Overlapping pair projectors on a hexagon

Each site has d states, and Pᵢⱼ projects two sites on the pair state (i,j) = Σₖ|kk⟩/√d. Enclose the lowest eigenvalue E₀ of
  (a) H = −P₁₂ − P₁₆ − P₂₃ − P₃₄ − P₄₅ − P₅₆, with d = 3
  (b) H = −P₁₂ − P₁₆ − P₂₃ − P₃₄ − P₄₅ − P₅₆, with d = 4
  (c) H = −3P₁₂ − P₁₆ − P₂₃ − 2P₃₄ − P₄₅ − 3P₅₆, with d = 3

Bounds, including intermediate ones, are rounded outwards (lower ones down, upper ones up). Percentages come from the rounded numbers as printed.

(a) Giving each term its own lowest eigenvalue, E₀ ≥ −6. Two projectors that share a site obey PP′P = P/d², so their ranges overlap by 1/d. Divide each bond's coupling into weights w for its two ends. Around one site, Σ wP is then at most the top eigenvalue of the Gram matrix with diagonal w and other entries √(ww′)/d. That matrix is diagonal plus rank one, so a number λ, no less than any w, is at least that eigenvalue if Σ w/(dλ − (d − 1)w) ≤ 1. Split −H into the left sides of
  (1/2)P₁₂ + (1/2)P₁₆ ≤ 2/3, as 0.5/1 + 0.5/1 = 1
  (1/2)P₁₂ + (1/2)P₂₃ ≤ 2/3, as 0.5/1 + 0.5/1 = 1
  (1/2)P₂₃ + (1/2)P₃₄ ≤ 2/3, as 0.5/1 + 0.5/1 = 1
  (1/2)P₃₄ + (1/2)P₄₅ ≤ 2/3, as 0.5/1 + 0.5/1 = 1
  (1/2)P₄₅ + (1/2)P₅₆ ≤ 2/3, as 0.5/1 + 0.5/1 = 1
  (1/2)P₁₆ + (1/2)P₅₆ ≤ 2/3, as 0.5/1 + 0.5/1 = 1
So E₀ ≥ −4.

For an upper bound, take 2a + 2b + c with a = (1,2)(3,4)(5,6), b = (1,6)(2,3)(4,5), c = (1,2)(3,6)(4,5). Two such products, drawn together, form loops, and overlap by d^(loops − pairs). Pᵢⱼ multiplies that by 1 if i and j are an odd number of steps apart on a loop, by 1/d if an even number, and by 1/d² if on different loops. So
  ⟨a|H|a⟩ = −(3 + 3/9) = −10/3
  ⟨a|b⟩ = 1/9, ⟨a|H|b⟩ = −(1/9)(6) = −2/3
  ⟨a|c⟩ = 1/3, ⟨a|H|c⟩ = −(1/3)(4 + 2/9) = −38/27
  ⟨b|H|b⟩ = −(3 + 3/9) = −10/3
  ⟨b|c⟩ = 1/3, ⟨b|H|c⟩ = −(1/3)(4 + 2/9) = −38/27
  ⟨c|H|c⟩ = −(2 + 4/9) = −22/9
and ⟨H⟩ = [4·(−10/3) + 8·(−2/3) + 4·(−38/27) + 4·(−10/3) + 4·(−38/27) − 22/9]/[4 + 8·(1/9) + 4·(1/3) + 4 + 4·(1/3) + 1] = −1234/339 ≤ −3.6401.

Hence −4 ≤ E₀ ≤ −3.6401, a gap of 12% of the trial energy's depth below the spectrum's mean (at −2/3). Numerically (uncertified) E₀ ≈ −3.7583, so the lower bound has 67% of the slack.

(b) Term by term, E₀ ≥ −6. Split −H into the left sides of
  (1/2)P₁₂ + (1/2)P₁₆ ≤ 0.625, as 0.5/1 + 0.5/1 = 1
  (1/2)P₁₂ + (1/2)P₂₃ ≤ 0.625, as 0.5/1 + 0.5/1 = 1
  (1/2)P₂₃ + (1/2)P₃₄ ≤ 0.625, as 0.5/1 + 0.5/1 = 1
  (1/2)P₃₄ + (1/2)P₄₅ ≤ 0.625, as 0.5/1 + 0.5/1 = 1
  (1/2)P₄₅ + (1/2)P₅₆ ≤ 0.625, as 0.5/1 + 0.5/1 = 1
  (1/2)P₁₆ + (1/2)P₅₆ ≤ 0.625, as 0.5/1 + 0.5/1 = 1
So E₀ ≥ −15/4 = −3.75.

For an upper bound, take 2a + 2b + c with a = (1,2)(3,4)(5,6), b = (1,6)(2,3)(4,5), c = (1,2)(3,6)(4,5). So
  ⟨a|H|a⟩ = −(3 + 3/16) = −51/16
  ⟨a|b⟩ = 1/16, ⟨a|H|b⟩ = −(1/16)(6) = −3/8
  ⟨a|c⟩ = 1/4, ⟨a|H|c⟩ = −(1/4)(4 + 2/16) = −33/32
  ⟨b|H|b⟩ = −(3 + 3/16) = −51/16
  ⟨b|c⟩ = 1/4, ⟨b|H|c⟩ = −(1/4)(4 + 2/16) = −33/32
  ⟨c|H|c⟩ = −(2 + 4/16) = −9/4
and ⟨H⟩ = [4·(−51/16) + 8·(−3/8) + 4·(−33/32) + 4·(−51/16) + 4·(−33/32) − 9/4]/[4 + 8·(1/16) + 4·(1/4) + 4 + 4·(1/4) + 1] = −78/23 ≤ −3.3913.

Hence −3.75 ≤ E₀ ≤ −3.3913, a gap of 12% of the trial energy's depth below the spectrum's mean (at −3/8). Numerically E₀ ≈ −3.5000, so the lower bound has 70% of the slack.

(c) Term by term, E₀ ≥ −11. Split −H into the left sides of
  (3/2)P₁₂ + (1/2)P₁₆ ≤ 1.58, as 1.5/1.74 + 0.5/3.74 ≤ 0.9958
  (3/2)P₁₂ + (1/2)P₂₃ ≤ 1.58, as 1.5/1.74 + 0.5/3.74 ≤ 0.9958
  (1/2)P₂₃ + P₃₄ ≤ 1.1, as 0.5/2.3 + 1/1.3 ≤ 0.9867
  P₃₄ + (1/2)P₄₅ ≤ 1.1, as 1/1.3 + 0.5/2.3 ≤ 0.9867
  (1/2)P₄₅ + (3/2)P₅₆ ≤ 1.58, as 0.5/3.74 + 1.5/1.74 ≤ 0.9958
  (1/2)P₁₆ + (3/2)P₅₆ ≤ 1.58, as 0.5/3.74 + 1.5/1.74 ≤ 0.9958
So E₀ ≥ −8.52.

For an upper bound, take 4a + b with a = (1,2)(3,4)(5,6), b = (1,2)(3,6)(4,5). So
  ⟨a|H|a⟩ = −(8 + 3/9) = −25/3
  ⟨a|b⟩ = 1/3, ⟨a|H|b⟩ = −(1/3)(9 + 2/9) = −83/27
  ⟨b|H|b⟩ = −(4 + 7/9) = −43/9
and ⟨H⟩ = [16·(−25/3) + 8·(−83/27) − 43/9]/[16 + 8·(1/3) + 1] = −4393/531 ≤ −8.2730.

Hence −8.52 ≤ E₀ ≤ −8.2730, a gap of 3.5% of the trial energy's depth below the spectrum's mean (at −11/9). Numerically E₀ ≈ −8.4041, so the upper bound has 53% of the slack.